16 s and d bosons between the U(5) and SU(3) limits: the lowest L = 2 level

In the interacting boson model of a nucleus, 16 bosons occupy one s and five d states. With n_d the number of d bosons, d̃_m = (−1)^m d_(−m) and T_k = [d† × d̃] coupled to rank k,
H = 12 n_d − Q·Q + 2 T₄·T₄, Q = d†s + s†d̃ − (√7/2) T₂,
in units of the quadrupole strength. Bound E, the lowest energy with angular momentum L = 2.

After allowing for any numerical error, bounds are rounded outwards (lower ones down, upper ones up), and gaps come from the printed numbers. In the pair matrices, diagonal elements are rounded down, and the others away from zero.

Q is a generator of SU(3), and Q·Q = C/2 − 3L(L + 1)/8, with the Casimir C = λ² + μ² + λμ + 3λ + 3μ. Also T₄·T₄ = 18n_d(n_d + 5)/35 − [3τ(τ + 3) + L(L + 1)]/14, with τ the d bosons' seniority. So at L = 2, H = f − 0.5 C, with f = (120/7) n_d + (36/35) n_d² − (3/7) τ(τ + 3) + 39/28, and E is at least the sum of the parts' minima. This L allows τ = 1, 2, 4, 5, 7, … with n_d = τ, τ + 2, …, and f is least at n_d = 1, τ = 1. With C ≤ 32·35 (at λ = 32, μ = 0), E ≥ 17.85 − 560 ≥ −542.15.

H is also a sum over 120 pairs, once one-body terms are shared among 15 partners. On the pair states (s², d²) of spin 0, (sd, d²) of spin 2 and d² of spin 4, the pair Hamiltonian, rounded so that its lowest eigenvalues can only fall, is [−0.6667, −4.4722; −4.4722, 5.4133], [−1.4767, 3.7417; 3.7417, 4.5204] and 0.7704, with lowest eigenvalues ≥ −3.0344, −3.2732 and 0.7704. So E ≥ 120·(−3.2732) ≥ −392.79. Fixing ⟨L·L⟩ = 6 gives −365.90. That optimum is no state, since its unrounded moments give Var(n_d) ≈ −38.

Squares of one-body operators can't be negative, so they can be subtracted from H first, as can any multiple of L·L − 6, which vanishes in this sector. The best choice, rounded, is O₁†·O₁ + 0.61 (n_d − 7.7)² + 0.345 (L·L − 6), with O₁ = −0.07 d†s − 0.21 s†d̃ − 0.39 (√7/2) T₂. The pair matrices become [−0.9541, −4.5379; −4.5379, 8.3706], [−1.3846, 3.5374; 3.5374, 6.0542] and −2.792, with lowest eigenvalues ≥ −2.798, −2.7982 and −2.792. So E ≥ 120·(−2.7982) ≥ −335.79. Unrounded, the bound is −335.70. Reoptimized, it falls to −339.48 without the squares in n_d and −336.46 without the squares of rank 2, while any other one kind can be left out to these digits.

The lowest L = 2 states of the three symmetry limits, and diagonalization (885 states), give upper bounds. The relaxations' moments are uncertified.
source | bound on E | ⟨n_d⟩ | ⟨n_d²⟩ | ⟨Q·Q⟩ | ⟨T₄·T₄⟩
U(5) vibrator | ≤ −92.14 | 1.00 | 1.00 | 107.75 | 1.80
O(6) γ-soft rotor | ≤ −182.73 | 7.18 | 55.82 | 360.60 | 45.87
SU(3) rotor | ≤ −276.43 | 10.35 | 110.98 | 557.75 | 78.53
diagonalization | ≤ −330.03 | 7.37 | 58.25 | 508.01 | 44.79
with squares (40 ms) | ≥ −335.70 | 7.66 | 58.72 | 513.27 | 42.81
pairs and L·L (30 ms) | ≥ −365.90 | 9.28 | 47.66 | 540.77 | 31.76
So −335.70 ≤ E ≤ −330.03, with the lower bound from the unrounded squares, which aren't printed. Relative to the quadrupole energy 508.01, the gaps are 42% for the separate Casimirs, 7.1% for pairs with ⟨L·L⟩ fixed and 1.1% with squares.

Two lower bounds and the upper bound, for even L up to 8:
L | Casimirs | with squares | E ≤
0 | −560.00 | −337.76 | −332.02
2 | −542.15 | −335.70 | −330.03
4 | −521.25 | −330.85 | −325.37
6 | −497.28 | −323.16 | −317.94
8 | −470.26 | −312.51 | −307.63
E(2) − E(0) lies between −3.68 and 7.73, so these bounds don't order the two.